Extended Bose–Hubbard model on the chain of linked triangles at filling 1

Each site of the infinite chain of linked triangles (each triangle has a base AA and a tip B, and a link joins each base to the next) holds any number of bosons, n = b†b. An A site (2/3 of all) has 1 tip bond, 1 base bond and 1 link bond, and a B site has 2 tip bonds.
H = −Σ_tip K_ij − Σ_base K_ij − ¼ Σ_link K_ij + 3 Σ_tip n_i n_j + 3 Σ_base n_i n_j + ¾ Σ_link n_i n_j + Σ u_i, with K_ij = b_i†b_j + h.c. and u = 10n(n − 1).
Bound e, the lowest energy per site at mean density ⟨n⟩ = 1.

Bounds and percentage ranges are rounded outwards (lower ends down, upper ends up). Gaps and other percentages come from the printed numbers.

Anderson's bound writes H as a sum of overlapping cluster Hamiltonians h, each at least its lowest level. A chemical potential handles the density: replacing u by v = u − 9n shifts e by −9. Each h conserves N = Σ n, so small N can be diagonalized (levels at or near the minimum are rounded down, to certified floors). For the tail of large N, h is bounded by a sum of one-site floors, since ±K_ij ≤ n_i + n_j, and n_i n_j ≥ 0.
A tip bond, from A to B, has h = −K₁₂ + 3n₁n₂ + (4/9)v₁ + ½v₂. On |0, 2⟩, |1, 1⟩, |2, 0⟩ it is [1, −√2, 0; −√2, −11/2, −√2; 0, −√2, 8/9]. For N = 0…3 the lowest levels are 0, −5.2808, −6.07027, 0.4701. For whole n the floor is (40/9)n² − (85/9)n ≥ 5n − 100/9 on A and 5n² − 10.5n ≥ 5n − 11 on B, so h ≥ 5N − 199/9, which is at least −2.11112 from N = 4 on.
A base bond has h = −K₁₂ + 3n₁n₂ + (4/9)(v₁ + v₂). On |1, 1⟩, |2, 0⟩ (symmetrized) it is [−5, −2; −2, 8/9]. For N = 0…3 the lowest levels are 0, −5, −5.61502, 0.6745. For whole n the floor is (40/9)n² − (85/9)n ≥ 5n − 100/9 on each end, so h ≥ 5N − 200/9, which is at least −2.22223 from N = 4 on.
A link bond has 1/4 times the h of a base bond.
So e ≥ 9 + 2/3 × (−6.07027) + 1/3 × (−5.61502) + 1/3 × (−1.40376) ≥ 2.6135.

For the star of bonds around an A site, let h be 0.87u − 10.31n at the centre, plus 0.085u − 1.195n − 0.59K + 0.54n n_centre for its tip neighbour, plus 0.07u − 1.98n − 0.5K + 1.5n n_centre for its base neighbour, plus 0.01u − 0.37n − 0.125K + 0.375n n_centre for its link neighbour. For N = 0…7 the lowest levels are 0, −10.3792, −11.2024, −11.7473, −11.75182, −11.5594, −11.1744, −10.6164, and none is below −9.9444 from there to N = 16. For whole n the floor is 8.7n² − 20.225n ≥ 1.5n − 13.025 on the centre, 0.85n² − 2.635n ≥ 1.5n − 4.87 on one tip, 0.7n² − 3.18n ≥ 1.5n − 7.74 on one tip and 0.1n² − 0.595n ≥ 1.5n − 10.95 on one tip, so h ≥ 1.5N − 36.585, which is at least −11.085 from N = 17 on.
For the star of bonds around a B site, let h be 0.83u − 12.76n at the centre, plus the mean of 0.1u − 4.98n − 0.82K + 4.92n n_centre over its 2 tip neighbours. For N = 0…6 the lowest levels are 0, −12.7926, −13.0324, −13.04826, −12.3062, −11.4238, −10.2221, and none is below −9.2482 from there to N = 14. For whole n the floor is 8.3n² − 21.88n ≥ 3n − 16.58 on the centre and 0.5n² − 3.4n ≥ 3n − 20.4 on each of 2 tips, so h ≥ 3N − 57.38, which is at least −12.38 from N = 15 on.
The stars add up to H with u replaced by u − 15.15n, so e ≥ 15.15 + 2/3 × (−11.75182) + 1/3 × (−13.04826) ≥ 2.9660.

Trial states bound e from above. The best Gutzwiller product of one-site states that was found has n = 1. On-site energy 0, neighbours' interaction 3.25 and hopping 0 give e ≤ 3.2500. Products of clusters of 2 sites, holding 1/2 of the tip bonds and 1/2 of the link bonds, give 3.1704. A pair gas starts from n = 1 everywhere, with energy 3.25. Exciting a bond to (|2, 0⟩ + |0, 2⟩)/√2 costs Δ = 17, 17 and 77/4, with matrix element τ = 2, 2 and 1/2 on tip, base and link bonds. Let ψ be the square root of a distribution that excites disjoint bonds with weight y² each, y = 0.11, 0.11 and 0.025. As ψ ≥ 0 and no off-diagonal element of H is positive, other hops can be dropped, and a bond that is excited with probability w adds at most w(Δ − 2τ/y). The monomer–dimer recursion gives w ≥ 0.011669, 0.011662 and 0.00059580. With 2/3, 1/3 and 1/3 bonds per site that adds at most −0.2300, so e ≤ 3.0200. Matrix-product states of bond dimension 2, 4, 8 and 12 give 3.1170, 2.9742, 2.9740 and 2.9739.

In the table, a cluster's bonds first have equal weights within a class, each with its share of its ends. Then each u, n, K_ij and n_i n_j gets its own weight. The chemical potential is optimized for every entry. Sectors up to the listed N (lower for a row's smaller clusters) are certified one by one, on symmetric states, which hold the lowest level by Perron–Frobenius. A double star is a bond and every bond that touches it. A star's rim is the bonds among its tips. 'With all neighbours' adds every adjacent site, and all bonds among them. A ball of radius 2 has the sites within two steps of one, and their bonds. An asterisk means that the tail's floor is reached, so a higher N could do better. Gaps from the reweighted bounds to 2.9739 are relative to T = 0.582, the size of the hopping energy in the matrix-product state.
clusters | sites | N ≤ | states in the largest sector | e ≥ (equal) | e ≥ (reweighted) | gap | seconds
bonds | 2, 2, 2 | 24 | 25 | 2.6135 | 2.6143 | 62% | 0.4
triangles + link bonds | 3, 2 | 7 | 20 | 2.8975 | 2.9016 | 12% | 0.1
stars | 4, 3 | 17 | 1140 | 2.8947 | 2.9664* | 1.3% | 3
stars with their rims | 4, 3 | 17 | 1140 | 2.9477 | 2.9690* | 0.84% | 2
triangles with all neighbours | 5 | 21 | 6358 | 2.9590 | 2.9694* | 0.77% | 3
double stars | 4, 5, 6 | 25 | 71253 | 2.9367 | 2.9710* | 0.50% | 120
bonds with all neighbours | 4, 5, 6 | 15 | 7752 | 2.9594 | 2.9710* | 0.50% | 4
balls of radius 2 | 7, 5 | 17 | 100947 | 2.9612* | 2.9704* | 0.60% | 79

For the double stars, leaving the weights of n, of u or of the bonds unoptimized gives 2.9601, 2.9427 or 2.9665. With all weights free, also making equivalent sites agree on every P(n) up to n = 4 gives 2.9723. Thus 2.9723 ≤ e ≤ 2.9739, and the Gutzwiller bound is too high by 47% to 48% of T.

With the hopping scaled by s, using reweighted stars with their rims:
s | e ≥ | Gutzwiller e ≤ | its largest |⟨b⟩|
1/4 | 3.2342 | 3.2500 | 0
1/2 | 3.1843 | 3.2500 | 0
3/4 | 3.0968 (limited by the tail) | 3.2500 | 0
5/4 | 2.8011 (limited by the tail) | 3.2500 | 0
3/2 | 2.5928 (limited by the tail) | 3.2500 | 0
2 | 2.0630 | 3.0901 | 0.57
As e is concave in s, the true hopping energy at s = 1 is at least (2.8011 − 2.9739)/0.25 = −0.6912 and at most (2.9739 − 3.0968)/0.25 = −0.4916.